22 free fermions in a polyomino of 16 squares

· A B C D ·
· · E F G ·
· H I J K L
M N O P · ·

A to P are unit squares. Spinless fermions fill the lowest 22 levels λₙ of the continuum −∇² in their union, which has hard walls. Bound each level and the total energy. Which level is sin πx sin πy?

Bounds are rounded outwards (lower ones down, upper ones up). Gaps and percentages come from the printed bounds.

With area 16, the Li–Yau bound on the sum is 2π×22²/16 ≥ 190.0. Cutting the region into rectangles, and freeing each side that isn't entirely wall, lowers every level. A rectangle's levels are π² times the sum of (half-waves/length)² along x and y:

piece | size | hard on | levels/π²
A, M | 1×1 | left, bottom, top | (1/2)² + 1 = 5/4; too high: (3/2)² + 1 = 13/4
BCDEFG | 3×2 | right, top | (1/6)² + (1/4)² = 13/144; (1/2)² + (1/4)² = 5/16; (1/6)² + (3/4)² = 85/144; (5/6)² + (1/4)² = 109/144; (1/2)² + (3/4)² = 13/16; (5/6)² + (3/4)² = 181/144; (7/6)² + (1/4)² = 205/144; (1/6)² + (5/4)² = 229/144; too high: (1/2)² + (5/4)² = 29/16
HIJNOP | 3×2 | bottom | 0 + (1/4)² = 1/16; (1/3)² + (1/4)² = 25/144; (2/3)² + (1/4)² = 73/144; 0 + (3/4)² = 9/16; (1/3)² + (3/4)² = 97/144; (2/3)² + (3/4)² = 145/144; 1 + (1/4)² = 17/16; 0 + (5/4)² = 25/16; 1 + (3/4)² = 25/16; (1/3)² + (5/4)² = 241/144; too high: (4/3)² + (1/4)² = 265/144
KL | 2×1 | right, bottom | (1/4)² + (1/2)² = 5/16; (3/4)² + (1/2)² = 13/16; too high: (5/4)² + (1/2)² = 29/16

Hard partitions raise every level:

piece | size | levels/π²
A, H, L | 1×1 | 1 + 1 = 2; too high: 1 + 2² = 5
BCDEFGIJK | 3×3 | (1/3)² + (1/3)² = 2/9; (1/3)² + (2/3)² = 5/9; (2/3)² + (1/3)² = 5/9; (2/3)² + (2/3)² = 8/9; (1/3)² + 1 = 10/9; 1 + (1/3)² = 10/9; (2/3)² + 1 = 13/9; 1 + (2/3)² = 13/9; (1/3)² + (4/3)² = 17/9; (4/3)² + (1/3)² = 17/9; 1 + 1 = 2; (2/3)² + (4/3)² = 20/9; (4/3)² + (2/3)² = 20/9; 1 + (4/3)² = 25/9; (4/3)² + 1 = 25/9; too high: (1/3)² + (5/3)² = 26/9
MNOP | 4×1 | (1/4)² + 1 = 17/16; (1/2)² + 1 = 5/4; (3/4)² + 1 = 25/16; 1 + 1 = 2; (5/4)² + 1 = 41/16; too high: (3/2)² + 1 = 13/4

Crouzeix–Raviart levels μₙ on triangles of diameter at most h give 1/λₙ ≤ 1/μₙ + (0.1893h)² (Liu). This proves λ₂₆ ≥ 26.7, which lets the Lehmann–Goerisch method turn 25 piecewise polynomial Ritz functions into lower bounds. Level by level, there are four lower bounds and two upper ones:

n | ≥ cut | ≥ enclosing 6×4 box | ≥ Liu | ≥ Lehmann | ≤ Ritz | ≤ partitioned
1 | 0.61 | 0.89 | 1.75 | 1.7717 | 1.7718 | 2.20
2 | 0.89 | 1.71 | 3.27 | 3.2956 | 3.2957 | 5.49
3 | 1.71 | 2.74 | 4.86 | 4.9133 | 4.9134 | 5.49
4 | 3.08 | 3.08 | 5.57 | 5.6144 | 5.6145 | 8.78
5 | 3.08 | 3.56 | 7.08 | 7.1465 | 7.1466 | 10.49
6 | 5.00 | 4.93 | 7.83 | 7.9333 | 7.9334 | 10.97
7 | 5.55 | 5.00 | 9.38 | 9.5098 | 9.5099 | 10.97
8 | 5.82 | 5.82 | 10.47 | 10.5926 | 10.5927 | 12.34
9 | 6.64 | 6.64 | 11.02 | 11.1781 | 11.1782 | 14.26
10 | 7.47 | 6.85 | 11.50 | 11.6472 | 11.6473 | 14.26
11 | 8.01 | 7.47 | 12.78 | 12.9573 | 12.9575 | 15.43
12 | 8.01 | 8.01 | 13.47 | 13.6729 | 13.6730 | 18.65
13 | 9.93 | 9.32 | 13.97 | 14.1650 | 14.1651 | 18.65
14 | 10.48 | 9.93 | 15.42 | 15.6650 | 15.6652 | 19.74
15 | 12.33 | 10.14 | 16.49 | 16.7482 | 16.7485 | 19.74
16 | 12.33 | 10.48 | 16.93 | 17.1946 | 17.1950 | 19.74
17 | 12.40 | 10.96 | 17.97 | 18.2887 | 18.2891 | 19.74
18 | 14.05 | 12.33 | 19.21 | 19.5651 | 19.5658 | 19.74
19 | 15.42 | 12.33 | 19.35 | 19.7391 | 19.7393 | 21.94
20 | 15.42 | 12.40 | 20.31 | 20.6863 | 20.6872 | 21.94
21 | 15.69 | 14.05 | 21.14 | 21.5845 | 21.5857 | 25.30
22 | 16.51 | 14.25 | 23.23 | 23.7292 | 23.7355 | 27.42

Below, bracketing sums the cut and partitioned columns, and the finer Liu row and the last row sum theirs. The other rows are separate runs. Rows with a polynomial degree use Lehmann–Goerisch and Ritz, on meshes that are plain or graded towards the re-entrant corners. Liu's totals are compared with the last upper bound.

method | size | total ≥ | total ≤ | gap/upper | time
bracketing | 5 and 5 pieces | 190 | 344 | 45% | –
Liu, h = 0.50 | 362 edges | 231.5 | – | 20% | 90 ms
Liu, h = 0.13 | 6056 edges | 283.0 | – | 1.6% | 1.2 s
degree 2 | 107 functions | no bound, as Ritz value 25 is 30.08 | 314.5 | – | 10 ms
degree 3 | 256 functions | 278 | 290 | 4.1% | 40 ms
degree 3, graded | 766 functions | 283.5 | 288.5 | 1.7% | 90 ms
degree 5, graded | 3646 functions | 287.598 | 287.611 | 0.0045% | 0.4 s

The function sin πx sin πy vanishes on every grid line, so 2π² = 19.739… is an exact level. Only the enclosure of λ₁₉ contains it, so it is that level, and simple. It has 16 nodal domains, where Courant's theorem allows 19.